Frustrating spins 1 on a ring of 7 with second-neighbour bonds

All 7 sites have spin s = 1. H = Σ J Sᵢ·Sⱼ over 14 bonds:
J = 2 on 1–7, 2–3, 3–4, 5–6
J = 1 on 1–3, 1–6, 2–7, 3–5, 4–6, 5–7
J = x on 1–2, 2–4, 4–5, 6–7
As x rises from 0, bound the first point x* at which the ground state's total spin changes.

Bounds are rounded outwards (lower ones down, upper ones up), and the intercepts and slopes of the states' lines are rounded up. Percentages come from the printed bounds.

Write H = A + xB. For x ≤ 0, Lieb–Mattis applies to the sublattices {1,2,4,5} and {3,6,7}, of spins 4×1 = 4 and 3×1 = 3, so S = 1. Let E be the lowest energy with S = 1, and F that of the other 7 sectors. Certified diagonalization (<0.1 s) gives, at x = 0:
S | multiplets | energy ≥ | slope ⟨B⟩ ≤
0 | 36 | −15.514 | 1.150
1 | 91 | −18.285 | 3.748
2 | 105 | −16.055 | 3.750
3 | 84 | −12.622 | 3.785
4 | 49 | −7.917 | 3.862
The 3 sectors left out have energy ≥ −1.925.

Split B into solvable pieces, with S(…) summing spins:
  0.5 S₂·S(1,4) ≥ −0.5×1×(2 + 1) = −1.5; likewise S₄·S(2,5)
  0.5 S₁·S₂ ≥ −0.5×1×(1 + 1) = −1; likewise S₄·S₅
  S₆·S₇ ≥ −1×(1 + 1) = −2
Pairs in several pieces get their full J: 2×0.5 = 1 on 1–2, 2–4 (and pairs equivalent by symmetry). So B ≥ −2×1.5 − 2×1 − 2 = −7. By Weyl, F ≥ −16.055 − 7x while E's state at x = 0 gives E ≤ −18.284 + 3.748x, so x* ≥ 2.229/10.748 ≥ 0.207.

E and F are concave, so they lie above their chords and below their states' lines ⟨A⟩ + x⟨B⟩. The spin holds while one of E's lines is under F's chords, and has changed once one of F's lines is under E's chords. A coarse scan first finds the spin changed at x = 1, so start there.
x = 1: E ≥ −14.693 with line −18.003 + 3.312x, and F ≥ −14.878 (S = 0) with line −15.251 + 0.374x.
  −18.003 + 3.312x minus F's chord is −1.948 at 0 and 0.187 at 1, so x* ≥ 1×1.948/2.135 ≥ 0.912.
  −15.251 + 0.374x minus E's chord is 3.034 at 0 and −0.184 at 1, so x* ≤ 1×3.034/3.218 ≤ 0.943.
x = 0.93: E ≥ −14.927 with line −18.069 + 3.381x, and F ≥ −14.905 (S = 0) with line −15.277 + 0.402x.
  [0, 0.93] is safe: at worst, at 0.93, −14.924 < −14.905.
  −18.069 + 3.381x minus F's chord is −0.01967 at 0.93 and 0.19 at 1, so x* ≥ 0.93 + 0.07×0.01967/0.20967 ≥ 0.9365.
  −15.251 + 0.374x minus E's chord is 0.02382 at 0.93 and −0.184 at 1, so x* ≤ 0.93 + 0.07×0.02382/0.20782 ≤ 0.9381.

So 0.9365 ≤ x* ≤ 0.9381. The width is 0.17% of the lower end, and Weyl's bound reached 22% of that end. To first order in x, S = 0 would cross at (−15.514 + 18.285)/(3.748 − 1.15) ≈ 1.07. Classical spins start to cant near 0.837. Further diagonalization finds a ground state with S = 0 at x = 0.94, 1, 1.5, 2 and 3; S = 1 at x = 5 and 10.